Enclosing the natural occupation numbers of CH₂CHCHCHCHNH

C₅H₇N is the planar all-trans zigzag CH₂–CH–CH–CH–CH–NH, numbered 1 to 6 in that order. Its chain bonds lie in the yz plane at ±30° to +y, with the even atoms towards +z, and all its angles are 120°, with the zigzag continued by the H on N6. It has C1–C2 = 1.35, C2–C3 = 1.46, C3–C4 = 1.36, C4–C5 = 1.46, C5–N6 = 1.28, C–H = 1.09 and N–H = 1.01 Å. Ĥ is the Coulomb Hamiltonian of 6 π electrons (38 more are frozen) in 6 orbitals: π₁² π₂² π₃² of Hartree–Fock (RHF) in cc-pVDZ, and the 3 virtual π combinations closest to the STO-3G space. Its rounded integrals define a finite-basis problem, not the continuum one. Energies are in mEh, with totals counted from E(RHF) = −247.825 Eh. The Fock levels are π₁ −484 (27% on C5), π₂ −423 (29% on C2), π₃ −312 (27% each on C1 and C4), π₄ 165 (23% on C3), π₅ 303 and π₆ 401 (27% each on C3 and C4). Percentages are uncertified weights of orbitals on atoms and, below, of vectors in excitations i → a of the RHF determinant (only the largest are listed).

ψ is the lowest of 175 ¹A′ states (in Cs), and n₁ ≥ … ≥ n₆ are the eigenvalues of its spin-summed one-electron density matrix. Given sharp floors L under its energy and β under the next level, bound them from the energies E and occupations of trial states φ: the normalized Møller–Plesset wavefunctions through a given order. Bounds are rounded outwards. Widths are taken from the printed bounds; other table entries, intermediate steps and diagnostics use unrounded values.

As an exception, sums of occupations come from their rounded bounds. The margin (±) from Weyl's inequality is rounded up.

The second ¹A′ level (24% π₃² → π₄²), rounded down, is β = 222. A verified Cholesky factorization of Ĥ − β plus a rank-one term proves that only ψ lies below it (this step needs the whole matrix, and is not timed below). A converged Temple bound gives L ≈ −79.739. By Eckart, the angle between φ and ψ has sin²θ ≤ (E − L)/(β − L). Half of any orbital's occupation is a probability, sin²α, and no measurement separates two states by more than their angle, so α moves by at most θ. By min–max this holds for each n_k.

Order 2 lies 4.8929 above L, so θ ≤ arcsin √(4.8929/301.739) ≈ 0.1277. Its n₄ = 0.0658 has α = 0.1824, so ψ's lies between 2 sin²(0.1824 − θ) and 2 sin²(0.1824 + θ), in [0.005, 0.187]. Its n₃ = 1.9406 has α = 1.3976, so ψ's lies between 2 sin²(1.3976 − θ) and 2 sin²(1.3976 + θ), in [1.824, 1.996]. Weyl's inequality with the trace distance gives only n₄ = 0.0658 ± 0.255, which does not even prove it positive. The last column divides by the uncertified true n₄ = 0.111.
φ | dimension | ms to find φ | E − L | θ ≤ | true θ (uncertified) | n₃ of φ | of ψ | n₄ of φ | of ψ | width/n₄
RHF | 1 | <0.1 | 79.7 | 0.540 | 0.34 | 2 | [1.471, 2] | 0 | [0, 0.529] | 4.8
order 1 | 55 | 0.2 | 18.3 | 0.250 | 0.17 | 1.9720 | [1.741, 2] | 0.0310 | [0, 0.267] | 2.4
order 2 | 165 | 0.3 | 4.89 | 0.128 | 0.087 | 1.9406 | [1.824, 1.996] | 0.0658 | [0.005, 0.187] | 1.6
order 3 | 175 | 0.4 | 1.38 | 0.0677 | 0.045 | 1.9204 | [1.859, 1.965] | 0.0877 | [0.040, 0.152] | 1.0
order 4 | 175 | 0.5 | 0.390 | 0.0360 | 0.023 | 1.9091 | [1.876, 1.937] | 0.0995 | [0.070, 0.134] | 0.58
order 6 | 175 | 0.7 | 0.0312 | 0.0102 | 0.0069 | 1.9002 | [1.891, 1.909] | 0.1084 | [0.099, 0.118] | 0.17
order 8 | 175 | 0.9 | 0.00275 | 0.00303 | 0.0023 | 1.8982 | [1.8955, 1.9009] | 0.1103 | [0.1075, 0.1131] | 0.050

With order 8's θ ≤ 0.00303:
occupation | φ's natural orbital | in φ | α | in ψ
n₁ | 87% π₁ | 1.9485 | 1.4096 | [1.9465, 1.9504]
n₂ | 83% π₂ | 1.9308 | 1.3837 | [1.9285, 1.9331]
n₃ | 95% π₃ | 1.8982 | 1.3433 | [1.8955, 1.9009]
n₄ | 100% π₄ | 0.1103 | 0.2370 | [0.1075, 0.1131]
n₅ | 100% π₅ | 0.0661 | 0.1828 | [0.0639, 0.0683]
n₆ | 100% π₆ | 0.0461 | 0.1524 | [0.0442, 0.0480]

The weak occupations, from n₄ on, add up to [0.215, 0.230], while 6 less the others gives [0.215, 0.230]. Between 0.02 and 1.98, a common rule for choosing active orbitals, lie n₁ to n₆, and provably no others. Lowering L by 0.1 would widen n₄ to [0.094, 0.128], by 1 to [0.063, 0.169] and by 10 to [0.006, 0.329].

Varying C4–C5, with new orbitals, order 8 gives:
C4–C5 | E − L | β − L | θ ≤ | n₃ of φ | of ψ | n₄ of φ | of ψ
1.30 Å | 0.00487 | 278 | 0.00419 | 1.8830 (π₃) | [1.8790, 1.8870] | 0.1259 (π₄) | [0.1218, 0.1301]
1.46 Å | 0.00275 | 302 | 0.00303 | 1.8982 (π₃) | [1.8955, 1.9009] | 0.1103 (π₄) | [0.1075, 0.1131]
1.60 Å | 0.00204 | 318 | 0.00254 | 1.9038 (π₃) | [1.9016, 1.9060] | 0.1035 (π₄) | [0.1012, 0.1058]
1.80 Å | 0.00174 | 330 | 0.00230 | 1.9066 (π₃) | [1.9046, 1.9086] | 0.0991 (π₄) | [0.0970, 0.1011]

So n₄ falls at each step from 1.30 Å to 1.80 Å.